Bounds on the magnetization curve of the spin-1 Heisenberg antiferromagnet on the stacked kagome lattice, J = (3/4, 1)

Spins 1 sit on the infinite stacked kagome lattice (identical layers directly above each other). Its 3D cell has three sites (A1 to A3), and A2(0,1,0) is A2 shifted by (0,1,0) cells. Each cell's nine bonds form two symmetry classes:
class 1, J₁ = 3/4: A1–A2, A1–A2(0,1,0), A1–A3, A1–A3(−1,1,0), A2–A3, A2–A3(−1,0,0) (in a layer, making sheets)
class 2, J₂ = 1: A1–A1(0,0,1), A2–A2(0,0,1), A3–A3(0,0,1) (between layers, making chains)
H = Σ J Sᵢ·Sⱼ − h Σ Sᶻᵢ counts each bond once, with ħ = 1. Bound the ground-state energy per site e at every h ≥ 0, and the field h* at which all spins become polarized.

Decimal bounds and ranges are rounded outwards (lower ends down, upper ends up). Gaps come from the rounded bounds.

Let c₁, c₂ be the mean of ⟨S·S⟩ over each class, and m that of ⟨Sᶻ⟩. Then e = (3/2)c₁ + c₂ − hm. A piece with total spin T has Tᶻ ≤ T, so any rising line under its levels, plotted against T, is an operator inequality in Tᶻ. Averaged over the piece's symmetry copies, it holds for these means in any state. S₁, S₂, … are a piece's spins as listed, and a sum of spins shares its letter with its quantum number.

The bond A1–A2 has levels −2, −1, 1 at T = 0, 1, 2, so c₁ ≥ max[−2, 2m − 2, 4m − 3].
The bond A1–A1(0,0,1) likewise gives c₂ ≥ max[−2, 2m − 2, 4m − 3].
(a) On the triangle {A1, A2, A3}, T = S₁+S₂+S₃ gives S₁·S₂ + S₁·S₃ + S₂·S₃ = (1/2)T(T+1) − 3. Its lowest level for each T is −3, −2, 0, 3 at T = 0, 1, 2, 3, and Tᶻ averages to 3m. So
  3c₁ ≥ max[−3, 3m − 3, 6m − 4, 9m − 6].
(b) On the 5-site piece {A1, A1(0,0,1), A1(0,0,−1), A2, A3}, K = S₄+S₅, L = S₂+S₃+K and T = S₁+L give 2S₁·L + S₄·S₅ = T(T+1) − L(L+1) + (1/2)K(K+1) − 4. Its lowest level for each T is −6, −8, −9, −9, −1, 9 at T = 0, 1, 2, 3, 4, 5, and Tᶻ averages to 5m. So
  5c₁ + 4c₂ ≥ max[−9, 40m − 33, 50m − 41].

Minimizing e under these, with c₁ ≤ 1, c₂ ≤ 1 and |m| ≤ 1, gives a broken line:
h | optimal c₁, c₂ | optimal m | e ≥
0 to 1/4 | −1, −1 | 0 | −5/2
1/4 to 7/2 | −9/13, −18/13 | 4/13 | −63/26 − (4/13)h
7/2 to 5 | −2/3, −4/3 | 1/3 | −7/3 − (1/3)h
5 to 7 | −1/3, −1 | 1/2 | −3/2 − (1/2)h
7 to 17/2 | 0, −1/3 | 2/3 | −1/3 − (2/3)h
above 17/2 | 1, 1 | 1 | 5/2 − h
As e is concave in h, and its slope is at least −1, only the corners need proof, each by a positive combination of the inequalities. For example:
  h = 0: e = (1/4)c₁ + (1/4)(5c₁ + 4c₂) ≥ −1/4 − 9/4 = −5/2
  h = 5: e = (c₂ − 2m) + (3/2)(c₁ − 2m) ≥ −2 − 2 = −4
  h = 17/2: e = (c₂ − 4m) + (3/2)(c₁ − 3m) ≥ −3 − 3 = −6

Trial states give upper bounds. In the cone state the spins have azimuth 0° at A1, 120° at A2, 240° at A3, advancing by 0°, 0° and 180° per cell along the axes, and one polar angle θ. So e ≤ −(7/4) sin²θ + (5/2) cos²θ − h cos θ, which is least at cos θ = (2/17)h, up to 1.
State 1 has all spins up: c₁ = 1, c₂ = 1 and m = 1, so e ≤ 5/2 − h.

The pieces are added one at a time below. Gaps are relative to 1.750, the size of the trial energy at h = 0. The last column is what the inequalities allow once e is at most the trial energy, before that is rounded.
h | e ≥ from bonds | with (a) | with (b) | e ≤ | gap | m over its saturated value
0 | −5.000 | −3.500 | −2.500 | −1.750 (cone) | 43% | ≤ 0.45
2 | −5.000 | −3.500 | −3.039 | −1.985 (cone) | 60% | ≤ 0.61
4 | −5.000 | −3.667 | −3.667 | −2.691 (cone) | 56% | 0.05 to 0.74
6 | −5.500 | −4.500 | −4.500 | −3.867 (cone) | 36% | 0.23 to 0.86
8 | −6.500 | −5.667 | −5.667 | −5.514 (cone) | 8.7% | 0.51 to 0.98

Above h = 17/2 the lower bound equals the polarized state's energy, so h* ≤ 17/2 = 8.5. The cone is lower than that state up to h = 17/2. So h* = 17/2 exactly.